Keeping one direction of a positive remainder for a particle on the 4-sphere

(a) A particle on the unit 4-sphere has H = −∇² + V with V = −cos²θ + 4 cos⁴θ (ħ²/2m = 1), where θ is the angle from a pole. E₀ is its lowest energy. Compare V with a solvable potential, then improve that bound by the Cauchy–Schwarz inequality.
(b) As in (a), with V = −6 cos²θ + 4 cos⁴θ.
(c) As in (a), with V = −10 cos²θ + 4 cos⁴θ.

Bounds are rounded outwards (lower ones down, upper ones up). Percentages come from the rounded numbers as printed.

(a) The ground state has no node, so work among functions of θ alone. Here ∇²ψ = ψ″ + 3ψ′ cot θ, with weight sin³θ. With c = cos θ ∈ [−1, 1], V = 4c⁴ − c².

Without V, H₀ has the levels n(n + 3), with φ = 1 at energy e₀ = 0 and a gap Δ = 4 above it. The remainder P = V + 1/16 is nonnegative,
  V + 1/16 = 4c⁴ − c² + 1/16 = 4(c² − 1/8)² ≥ 0
and dropping it gives E₀ ≥ −1/16.

Keep instead P ≥ |Pφ⟩⟨Pφ|/⟨P⟩ and H₀ ≥ e₀ + Δ(1 − |φ⟩⟨φ|). Their sum exceeds e₀ by at least the lower eigenvalue δ of a 2 × 2 matrix on the span of φ and Pφ, with trace Δ + ⟨P²⟩/⟨P⟩ and determinant Δ⟨P⟩. Averaging over the normalized measure, ⟨cⁿ⁺²⟩/⟨cⁿ⟩ = (n + 1)/(n + 5) and odd moments vanish, so ⟨c²⟩ = 1/5, ⟨c⁴⟩ = 3/35, ⟨c⁶⟩ = 1/21 and ⟨c⁸⟩ = 1/33. Then
  ⟨P⟩ = ⟨4c⁴ − c² + 1/16⟩ = 12/35 − 1/5 + 1/16 = 23/112
  ⟨P²⟩ = ⟨16c⁸ − 8c⁶ + 3c⁴/2 − c²/8 + 1/256⟩ = 16/33 − 8/21 + 9/70 − 1/40 + 1/256 = 20833/98560
  trace = 4 + (20833/98560)/(23/112) = 101793/20240 and determinant = 23/28
so E₀ ≥ −1/16 + δ = −1/16 + 101793/40480 − √((101793/40480)² − 23/28) > 0.1065. From above, φ itself gives E₀ ≤ −1/16 + 23/112 = 1/7 < 0.1429.

Take ψ = 1 − c⁴/4, so that ψ′ = c³ sin θ. With ⟨c¹⁰⟩ = 3/143 and ⟨c¹²⟩ = 1/65 as well,
  norm = ⟨c⁸/16 − c⁴/2 + 1⟩ = 1/528 − 3/70 + 1 = 17723/18480
  kinetic = ⟨−c⁸ + c⁶⟩ = −1/33 + 1/21 = 4/231
  potential = ⟨c¹²/4 − c¹⁰/16 − 2c⁸ + c⁶/2 + 4c⁴ − c²⟩ = 1/260 − 3/2288 − 2/33 + 1/42 + 12/35 − 1/5 = 3727/34320
and E₀ ≤ (4/231 + 3727/34320)/(17723/18480) < 0.1313.

So 0.1065 ≤ E₀ ≤ 0.1313, a gap of 13% of the zero-point energy (0.192). Numerically (uncertified) E₀ ≈ 0.12981. On the same scale the lower bounds −0.0625 and 0.1065 miss it by 100% and 12%, and the upper bounds 0.1429 and 0.1313 by 6.8% and 0.78%. The projection recovers 88% of what dropping P lost.

(b) With c = cos θ ∈ [−1, 1], V = 4c⁴ − 6c².

Without V, H₀ has the levels n(n + 3), with φ = 1 at energy e₀ = 0 and a gap Δ = 4 above it. The remainder P = V + 9/4 is nonnegative,
  V + 9/4 = 4c⁴ − 6c² + 9/4 = 4(c² − 3/4)² ≥ 0
and dropping it gives E₀ ≥ −9/4.

Averaging over the normalized measure, ⟨cⁿ⁺²⟩/⟨cⁿ⟩ = (n + 1)/(n + 5) and odd moments vanish, so ⟨c²⟩ = 1/5, ⟨c⁴⟩ = 3/35, ⟨c⁶⟩ = 1/21 and ⟨c⁸⟩ = 1/33. Then
  ⟨P⟩ = ⟨4c⁴ − 6c² + 9/4⟩ = 12/35 − 6/5 + 9/4 = 39/28
  ⟨P²⟩ = ⟨16c⁸ − 48c⁶ + 54c⁴ − 27c² + 81/16⟩ = 16/33 − 16/7 + 162/35 − 27/5 + 81/16 = 46019/18480
  trace = 4 + (46019/18480)/(39/28) = 148979/25740 and determinant = 39/7
so E₀ ≥ −9/4 + δ = −9/4 + 148979/51480 − √((148979/51480)² − 39/7) > −1.0304. From above, φ itself gives E₀ ≤ −9/4 + 39/28 = −6/7 < −0.8571.

Take ψ = 1 + c²/4 + c⁴/4, so that ψ′ = (−c³ − c/2) sin θ. With ⟨c¹⁰⟩ = 3/143 and ⟨c¹²⟩ = 1/65 as well,
  norm = ⟨c⁸/16 + c⁶/8 + 9c⁴/16 + c²/2 + 1⟩ = 1/528 + 1/168 + 27/560 + 1/10 + 1 = 763/660
  kinetic = ⟨−c⁸ + 3c⁴/4 + c²/4⟩ = −1/33 + 9/140 + 1/20 = 97/1155
  potential = ⟨c¹²/4 + c¹⁰/8 + 3c⁸/2 − 11c⁶/8 + c⁴ − 6c²⟩ = 1/260 + 3/1144 + 1/22 − 11/168 + 3/35 − 6/5 = −3079/2730
and E₀ ≤ (97/1155 − 3079/2730)/(763/660) < −0.9029.

So −1.0304 ≤ E₀ ≤ −0.9029, a gap of 9.5% of the zero-point energy (1.34). Numerically (uncertified) E₀ ≈ −0.91221. On the same scale the lower bounds −2.2500 and −1.0304 miss it by 100% and 8.8%, and the upper bounds −0.8571 and −0.9029 by 4.1% and 0.69%. The projection recovers 91% of what dropping P lost.

(c) With c = cos θ ∈ [−1, 1], V = 4c⁴ − 10c².

Without V, H₀ has the levels n(n + 3), with φ = 1 at energy e₀ = 0 and a gap Δ = 4 above it. The remainder P = V + 6 is nonnegative,
  V + 6 = 4c⁴ − 10c² + 6 = (1 − c²)(6 − 4c²) ≥ 0
and dropping it gives E₀ ≥ −6.

Averaging over the normalized measure, ⟨cⁿ⁺²⟩/⟨cⁿ⟩ = (n + 1)/(n + 5) and odd moments vanish, so ⟨c²⟩ = 1/5, ⟨c⁴⟩ = 3/35, ⟨c⁶⟩ = 1/21 and ⟨c⁸⟩ = 1/33. Then
  ⟨P⟩ = ⟨4c⁴ − 10c² + 6⟩ = 12/35 − 2 + 6 = 152/35
  ⟨P²⟩ = ⟨16c⁸ − 80c⁶ + 148c⁴ − 120c² + 36⟩ = 16/33 − 80/21 + 444/35 − 24 + 36 = 8224/385
  trace = 4 + (8224/385)/(152/35) = 1864/209 and determinant = 608/35
so E₀ ≥ −6 + δ = −6 + 932/209 − √((932/209)² − 608/35) > −3.127. From above, φ itself gives E₀ ≤ −6 + 152/35 = −58/35 < −1.657.

Take ψ = 1 + 3c²/2 − c⁴/2, so that ψ′ = (2c³ − 3c) sin θ. With ⟨c¹⁰⟩ = 3/143 and ⟨c¹²⟩ = 1/65 as well,
  norm = ⟨c⁸/4 − 3c⁶/2 + 5c⁴/4 + 3c² + 1⟩ = 1/132 − 1/14 + 3/28 + 3/5 + 1 = 1898/1155
  kinetic = ⟨−4c⁸ + 16c⁶ − 21c⁴ + 9c²⟩ = −4/33 + 16/21 − 9/5 + 9/5 = 148/231
  potential = ⟨c¹² − 17c¹⁰/2 + 20c⁸ − c⁶/2 − 26c⁴ − 10c²⟩ = 1/65 − 51/286 + 20/33 − 1/42 − 78/35 − 2 = −57196/15015
and E₀ ≤ (148/231 − 57196/15015)/(1898/1155) < −1.928.

So −3.127 ≤ E₀ ≤ −1.928, a gap of 30% of the zero-point energy (4.06). Numerically (uncertified) E₀ ≈ −1.9445. On the same scale the lower bounds −6.000 and −3.127 miss it by 100% and 29%, and the upper bounds −1.657 and −1.928 by 7.1% and 0.41%. The projection recovers 71% of what dropping P lost. Temple's inequality can't use this φ and this gap, because ⟨P⟩ ≥ Δ.